Quenched free energy of a disordered Ising chain in a field

Ising spins ± sit on an infinite chain. A step adds a spin, with weight x if it equals the last one, times u if it is + or v if it is −. Steps are independently of type A with (x, v) = (4, 1) or B with (x, v) = (1, 3), equally likely, and u = 2 throughout. Bound γ = lim ⟨ln Z⟩/N = −βf per step.

Bounds are rounded outwards (lower ones down, upper ones up), and the gaps between them come from the printed numbers.

The state is the last spin, + or −. From the old state (row) to the new (column), the transfer matrices are A = [8 1; 2 4] and B = [2 3; 2 3].

By Jensen, averaging Z itself bounds γ from above: (1/2)A + (1/2)B = [10 4; 4 7]/2 has the characteristic polynomial 2λ² − 17λ + 27 and top eigenvalue (17 + √73)/4 ≈ 6.3860, so γ ≤ 1.8542. Multiplying each type's matrix by some c > 0 only adds ⟨ln c⟩ to γ, but can improve this annealed bound (Morita). Annealing shifts the types' frequencies to 0.635 and 0.365, and c = (3, 5) counters that. It gives [34 18; 16 27]/2, with eigenvalue (61 + √1201)/4 ≈ 23.9139, and subtracting (1/2) ln 3 + (1/2) ln 5 leaves γ ≤ 1.8205. Such weights on runs of 2, 3 and 4 steps give 1.819713, 1.8196350 and 1.8196274. From below, ln Z is convex in the entries' logarithms, so each entry may be replaced by its geometric mean: [4 1.732; 2 3.464] has eigenvalue 5.6124, and γ ≥ 1.7249.

End the product of matrices with the column e = (1, 1), which doesn't change γ. A step M after the k steps W multiplies Z by a weighted mean of the ratios of WMe's components to We's, whatever came earlier. So the mean logarithms of the least and greatest ratio bound γ.
k = 0: Ae = (9, 6): 6 to 9; Be = (5, 5): 5. So (1/2) ln 6 + (1/2) ln 5 ≤ γ ≤ (1/2) ln 9 + (1/2) ln 5, or 1.700 ≤ γ ≤ 1.904.
k = 1: AAe = (78, 42): 7 to 26/3; ABe = (45, 30): 5; BAe = (36, 36): 36/5; BBe = (25, 25): 5. So (1/4) ln 7 + (1/2) ln 5 + (1/4) ln(36/5) ≤ γ ≤ (1/4) ln(26/3) + (1/2) ln 5 + (1/4) ln(36/5), or 1.784 ≤ γ ≤ 1.839.
k = 2: AAAe = (666, 324): 54/7 to 111/13; AABe = (390, 210): 5; ABAe = (324, 216): 36/5; ABBe = (225, 150): 5; BAAe = (282, 282): 47/6; BABe = (180, 180): 5; BBAe = (180, 180): 36/5; BBBe = (125, 125): 5. So 1.810 ≤ γ ≤ 1.824.
k = 3: AAAAe = (5652, 2628): 73/9 to 314/37; AAABe = (3330, 1620): 5; AABAe = (2808, 1512): 36/5; AABBe = (1950, 1050): 5; ABAAe = (2538, 1692): 47/6; ABABe = (1620, 1080): 5; ABBAe = (1620, 1080): 36/5; ABBBe = (1125, 750): 5; BAAAe = (2304, 2304): 384/47; BAABe = (1410, 1410): 5; BABAe = (1296, 1296): 36/5; BABBe = (900, 900): 5; BBAAe = (1410, 1410): 47/6; BBABe = (900, 900): 5; BBBAe = (900, 900): 36/5; BBBBe = (625, 625): 5. So 1.8176 ≤ γ ≤ 1.8205.

Gaps are relative to the plain annealed bound's excess over the last row's midpoint, 0.0346.
k | sequences | γ ≥ | γ ≤ | gap | time
3 | 16 | 1.8176 | 1.8205 | 8.4% | <0.01 s
4 | 32 | 1.81919 | 1.81981 | 1.8% | <0.01 s
5 | 64 | 1.81953 | 1.81967 | 0.40% | <0.01 s
6 | 128 | 1.819607 | 1.819635 | 0.081% | <0.01 s
7 | 256 | 1.8196224 | 1.8196283 | 0.017% | <0.01 s
8 | 512 | 1.8196256 | 1.8196269 | 0.0038% | <0.01 s
10 | 2,048 | 1.819626512 | 1.819626566 | 0.00016% | 0.01 s

The periodic chain AB = [18 27; 12 18] grows at 1.7918 per step, below γ. Long pure stretches, with eigenvalues 6 + √6 and 5, give 1.8718, above γ.